Casimir bounds for Mn₃Fe₂ as an open chain of 5

Sites 1, 3, 5 are Mn³⁺ (s = 2); sites 2, 4 are Fe³⁺ (s = 5/2). H = Σ J Sᵢ·Sⱼ over 4 bonds (model values, cm⁻¹):
J = 10 on 1–2, 2–3, 3–4, 4–5
Bound E₀, the lowest of its 4500 energies, by splitting H into solvable pieces.

Bounds are rounded outwards (lower ones down, upper ones up). Gaps, the slack and its shares come from the printed numbers.

If H is a sum of pieces, E₀ is at least the sum of their lowest eigenvalues. S(A) sums the spins on the sites A, so S(A)² = Σ s(s+1) + 2Σ Sᵢ·Sⱼ. Two such spins of sizes a and b, coupled to c (written a ⊗ b → c), have S(A)·S(B) = [c(c+1) − a(a+1) − b(b+1)]/2. Images are under (1 5)(2 4).

Minimizing each bond, E₀ ≥ −4×10×2×(5/2 + 1) = −280. That would need S₃·S(2,4) = −2×7 = −14, below its minimum −12.

A star is a site with some of its neighbours. A linear program shares the couplings among stars:
  10 S₂·S(1,3) ≥ −10×(5/2)×(4 + 1) = −125; likewise S₄·S(3,5)
So E₀ ≥ −2×125 = −250.

Any state's mean energy bounds E₀ from above. A collinear state with 2, 4 down satisfies every bond and gives −4×50 = −200. In a coupled state Sᵢ acts as gᵢS(A) (projection theorem), with g = 1 at first. Joining A to B adds the energy K times the product S(A)·S(B), where K = Σ J gᵢgⱼ over the bonds between them:
  Align S(1,3) to 4: g = 1/2.
  S(1,3) with S₂, 4 ⊗ 5/2 → 3/2: product (3.75 − 20 − 8.75)/2 = −12.5, K = 2×10×(1/2) = 10, energy −125; g scales by (20 − 12.5)/3.75 = 2 and −1.
  S(1,2,3) with S₅, 3/2 ⊗ 2 → 7/2: product (15.75 − 3.75 − 6)/2 = 3, K = 0, energy 0; g scales by (3.75 + 3)/15.75 = 3/7 and 4/7.
  S(1,2,3,5) with S₄, 7/2 ⊗ 5/2 → 1: product (2 − 15.75 − 8.75)/2 = −11.25, K = 10×(3/7) + 10×(4/7) = 10, energy −112.5.
So E₀ ≤ −125 − 112.5 = −237.5, with S = 1.

method | certified E₀ | relative gap to −243.91
4 bonds | ≥ −280.00 | 15%
+ 3 stars | ≥ −250.00 | 2.5%
+ mixtures of S(A)², S(B)², S(A)·S(B) (<0.1 s) | ≥ −250.00 | 2.5%
SDP, ⟨O†O⟩ ≥ 0 for O linear in the spins (6 moments, <0.1 s) | ≥ −289.83 | 19%
SDP, O quadratic (37 moments, <0.1 s) | ≥ −244.35 | 0.18%
collinear | ≤ −200.00 | 18%
coupled | ≤ −237.50 | 2.6%
diagonalization (blocks ≤ 85, <0.1 s) | −243.92 to −243.91 | 0

Uncertified ⟨Sᵢ·Sⱼ⟩, averaged over images, in the ground state (coupled state in brackets): −6.47 (−6.34) on 1–2, −5.73 (−5.54) on 2–3. The last split's slack, −243.91 + 250 = 6.09, divides among its pieces by how far their means in that state (from unrounded correlations) exceed their minima:
piece | mean | minimum | share with images
10 S₂·S(1,3) | −121.96 | −125 | 100%

Diagonalization finds S = 1 for the ground state. It puts other total spins, led by 2, above −230.68, so at least 13.23 cm⁻¹ higher.